Testing six moments of one boson mode

The a are boson annihilation operators. Does any state have these means?
  (a) ⟨a⟩ = −0.5, ⟨a³⟩ = 1.66, ⟨a†a⟩ = 1.12, ⟨a†a²⟩ = −0.2, ⟨a†a³⟩ = −0.04, ⟨a†²a²⟩ = 1.3
  (b) ⟨a⟩ = −1, ⟨a³⟩ = 0, ⟨a†a⟩ = 0.7, ⟨a†a²⟩ = −0.2, ⟨a†a³⟩ = −0.3, ⟨a†²a²⟩ = 0.2
  (c) ⟨a⟩ = 0.48, ⟨a³⟩ = 0.96, ⟨a†a⟩ = 0.92, ⟨a†a²⟩ = 0.56, ⟨a†a³⟩ = 0.24, ⟨a†²a²⟩ = 1.6
  (d) ⟨a⟩ = −0.32, ⟨a³⟩ = −0.3, ⟨a†a⟩ = 0.08, ⟨a†a²⟩ = −0.56, ⟨a†a³⟩ = −0.3, ⟨a†²a²⟩ = 0.84

(a) For A = x₁·a† + x₂·a†a + x₃·a² with real x, every state has ⟨A†A⟩ = xᵀMx ≥ 0. Here Mᵢⱼ is the real part of ⟨Oᵢ†Oⱼ⟩, for the operators O in A. The given means are real, so the adjoint of each operator has the same mean:
  M₁₁ = 1 + ⟨a†a⟩; M₁₂ = ⟨a⟩ + ⟨a†a²⟩; M₁₃ = ⟨a³⟩
  M₂₂ = ⟨a†a⟩ + ⟨a†²a²⟩; M₂₃ = ⟨a†a³⟩
  M₃₃ = ⟨a†²a²⟩
With the given numbers, M = [[2.12, −0.7, 1.66], [−0.7, 2.42, −0.04], [1.66, −0.04, 1.3]]. No principal 2 × 2 minor is negative. Completing squares,
  50xᵀMx = (1/65)(83x₁ − 2x₂ + 65x₃)² + (1/65)(x₁ − 2109x₂)² − 68308x₂².

The squared forms are independent, so a negative coefficient makes xᵀMx negative for some x, and no state has these means. For example, A = 3a† − 4a² + a†a demands 9 + 6⟨a⟩ + 10⟨a†a⟩ − 24⟨a³⟩ + 6⟨a†a²⟩ − 8⟨a†a³⟩ + 17⟨a†²a²⟩ ≥ 0, but 9 + 6·(−0.5) + 10·1.12 − 24·1.66 + 6·(−0.2) − 8·(−0.04) + 17·1.3 = −1.42.

(b) With the given numbers, M = [[1.7, −1.2, 0], [−1.2, 0.9, −0.3], [0, −0.3, 0.2]]. Completing squares,
  10xᵀMx = (1/2)(−3x₂ + 2x₃)² + (1/2)(−8x₁ + 3x₂)² − 15x₁².

No state has these means: A = a† + a² + a†a demands 1 + 2⟨a⟩ + 2⟨a†a⟩ + 2⟨a³⟩ + 2⟨a†a²⟩ + 2⟨a†a³⟩ + 2⟨a†²a²⟩ ≥ 0, but 1 + 2·(−1) + 2·0.7 + 2·(−0.2) + 2·(−0.3) + 2·0.2 = −0.2.

(c) With the given numbers, M = [[1.92, 1.04, 0.96], [1.04, 2.52, 0.24], [0.96, 0.24, 1.6]]. Completing squares,
  25xᵀMx = (1/10)(12x₁ + 3x₂ + 20x₃)² + (56/15)(3x₁ + 2x₂)² + (283/6)x₂².

No square has a negative coefficient, which proves nothing by itself. But the means are those of (4 + a† + a†² + a†³)|0⟩, of squared norm 25.

(d) With the given numbers, M = [[1.08, −0.88, −0.3], [−0.88, 0.92, −0.3], [−0.3, −0.3, 0.84]]. Completing squares,
  50xᵀMx = (3/14)(−5x₁ − 5x₂ + 14x₃)² + (1/7966)(−691x₁ + 569x₂)² − (6428/569)x₁².

No state has these means: A = a† + a² + a†a demands 1 + 2⟨a⟩ + 2⟨a†a⟩ + 2⟨a³⟩ + 2⟨a†a²⟩ + 2⟨a†a³⟩ + 2⟨a†²a²⟩ ≥ 0, but 1 + 2·(−0.32) + 2·0.08 + 2·(−0.3) + 2·(−0.56) + 2·(−0.3) + 2·0.84 = −0.12.